Local energies for Rydberg atoms with blockade on a graph of six sites and nine bonds

The bonds ⟨ij⟩ are 1–2, 1–3, 1–4, 2–4, 2–5, 3–4, 3–5, 4–6, 5–6. Each atom is 0 or 1 (excited, at energy δ), and bonded atoms are never both excited. Each allowed flip has amplitude −g. Enclose the lowest eigenvalue E₀ for
  (a) g = 3 on sites 5, 6 and 2 elsewhere; δ = 0 on site 4, 4 on sites 1, 6 and 2 elsewhere
  (b) g = 3 on sites 1, 4 and 1 elsewhere; δ = 4 on site 1 and −1 elsewhere

Bounds are rounded outwards (lower ones down, upper ones up). Percentages come from the rounded numbers as printed.

(a) No off-diagonal element is positive, so by Perron–Frobenius some ground state is nonnegative and has every symmetry. Up to the site permutation (2 3), the amplitudes (with their weights) are ψ₁ on 000000 (1), ψ₂ on 100000 (1), ψ₃ on 010000 (2), ψ₄ on 000100 (1), ψ₅ on 000010 (1), ψ₆ on 000001 (1), ψ₇ on 100010 (1), ψ₈ on 100001 (1), ψ₉ on 011000 (1), ψ₁₀ on 010001 (2), ψ₁₁ on 000110 (1), ψ₁₂ on 011001 (1). The weight w counts the configurations that share an amplitude. H is symmetric for the squared norm Σ wψ², and ⟨H⟩ = Σ wψ(Hψ)/Σ wψ². On the amplitudes, H acts as
  (Hψ)₁ = −2ψ₂ − 4ψ₃ − 2ψ₄ − 3ψ₅ − 3ψ₆
  (Hψ)₂ = −2ψ₁ + 4ψ₂ − 3ψ₇ − 3ψ₈
  (Hψ)₃ = −2ψ₁ + 2ψ₃ − 2ψ₉ − 3ψ₁₀
  (Hψ)₄ = −2ψ₁ − 3ψ₁₁
  (Hψ)₅ = −3ψ₁ + 2ψ₅ − 2ψ₇ − 2ψ₁₁
  (Hψ)₆ = −3ψ₁ + 4ψ₆ − 2ψ₈ − 4ψ₁₀
  (Hψ)₇ = −3ψ₂ − 2ψ₅ + 6ψ₇
  (Hψ)₈ = −3ψ₂ − 2ψ₆ + 8ψ₈
  (Hψ)₉ = −4ψ₃ + 4ψ₉ − 3ψ₁₂
  (Hψ)₁₀ = −3ψ₃ − 2ψ₆ + 6ψ₁₀ − 2ψ₁₂
  (Hψ)₁₁ = −3ψ₄ − 2ψ₅ + 2ψ₁₁
  (Hψ)₁₂ = −3ψ₉ − 4ψ₁₀ + 8ψ₁₂
The row sums are −14, −4, −5, −5, −5, −5, 1, 3, −3, −1, −3, 1, so E₀ ≥ −14 (Gershgorin).

For any positive ψ, the lowest level is a weighted average of the entry-by-entry ratios Hψ/ψ, as the overlap of ψ with that nonnegative ground state shows. So the least ratio is a lower bound (Barta), while ⟨H⟩ is an upper bound. ψ = (5, 2, 2, 3, 3, 2, 1, 1, 2, 1, 2, 1) gives Hψ = (−33, −8, −13, −16, −15, −13, −6, −2, −3, −6, −11, −2), with ratios of about −6.6, −4, −6.5, −5.33, −5, −6.5, −6, −2, −1.5, −6, −5.5, −2. The least gives E₀ ≥ −33/5 = −6.6, and ⟨H⟩ = (−165 − 16 − 52 − 48 − 45 − 26 − 6 − 2 − 6 − 12 − 22 − 2)/(25 + 4 + 8 + 9 + 9 + 4 + 1 + 1 + 4 + 2 + 4 + 1) = −67/12 ≤ −5.5833.

ψ = (16, 5, 6, 8, 8, 7, 3, 3, 3, 3, 5, 2) gives Hψ = (−95, −30, −35, −47, −48, −38, −13, −5, −18, −18, −30, −5), with ratios of about −5.94, −6, −5.83, −5.875, −6, −5.43, −4.33, −1.67, −6, −6, −6, −2.5. The least gives E₀ ≥ −6, and ⟨H⟩ = (−1520 − 150 − 420 − 376 − 384 − 266 − 39 − 15 − 54 − 108 − 150 − 10)/(256 + 25 + 72 + 64 + 64 + 49 + 9 + 9 + 9 + 18 + 25 + 4) = −873/151 ≤ −5.7814.

Hence −6 ≤ E₀ ≤ −5.7814, a gap of 3.8% of the trial energy's depth below the best unsymmetrized configuration (at 0). Numerically (uncertified) E₀ ≈ −5.8151, so the lower bound has 85% of the slack.

(b) Now
  (Hψ)₁ = −3ψ₂ − 2ψ₃ − 3ψ₄ − ψ₅ − ψ₆
  (Hψ)₂ = −3ψ₁ + 4ψ₂ − ψ₇ − ψ₈
  (Hψ)₃ = −ψ₁ − ψ₃ − ψ₉ − ψ₁₀
  (Hψ)₄ = −3ψ₁ − ψ₄ − ψ₁₁
  (Hψ)₅ = −ψ₁ − ψ₅ − 3ψ₇ − 3ψ₁₁
  (Hψ)₆ = −ψ₁ − ψ₆ − 3ψ₈ − 2ψ₁₀
  (Hψ)₇ = −ψ₂ − 3ψ₅ + 3ψ₇
  (Hψ)₈ = −ψ₂ − 3ψ₆ + 3ψ₈
  (Hψ)₉ = −2ψ₃ − 2ψ₉ − ψ₁₂
  (Hψ)₁₀ = −ψ₃ − ψ₆ − 2ψ₁₀ − ψ₁₂
  (Hψ)₁₁ = −ψ₄ − 3ψ₅ − 2ψ₁₁
  (Hψ)₁₂ = −ψ₉ − 2ψ₁₀ − 3ψ₁₂
The row sums are −10, −1, −4, −5, −8, −7, −1, −1, −5, −5, −6, −6, so E₀ ≥ −10.

ψ = (5, 2, 2, 4, 5, 3, 2, 2, 2, 2, 5, 2) gives Hψ = (−30, −11, −11, −24, −31, −18, −11, −5, −10, −11, −29, −12), with ratios −6, −5.5, −5.5, −6, −6.2, −6, −5.5, −2.5, −5, −5.5, −5.8, −6. The least gives E₀ ≥ −31/5 = −6.2, and ⟨H⟩ = (−150 − 22 − 44 − 96 − 155 − 54 − 22 − 10 − 20 − 44 − 145 − 24)/(25 + 4 + 8 + 16 + 25 + 9 + 4 + 4 + 4 + 8 + 25 + 4) = −393/68 ≤ −5.7794.

ψ = (18, 7, 6, 15, 20, 9, 8, 4, 5, 6, 19, 6) gives Hψ = (−107, −38, −35, −88, −119, −51, −43, −22, −28, −33, −113, −35), with ratios of about −5.94, −5.43, −5.83, −5.87, −5.95, −5.67, −5.375, −5.5, −5.6, −5.5, −5.95, −5.83. The least gives E₀ ≥ −5.95, and ⟨H⟩ = (−1926 − 266 − 420 − 1320 − 2380 − 459 − 344 − 88 − 140 − 396 − 2147 − 210)/(324 + 49 + 72 + 225 + 400 + 81 + 64 + 16 + 25 + 72 + 361 + 36) ≤ −5.8527.

Hence −5.95 ≤ E₀ ≤ −5.8527, a gap of 3.4% of the trial energy's depth below the best unsymmetrized configuration (at −3). Numerically E₀ ≈ −5.8626, so the lower bound has 90% of the slack.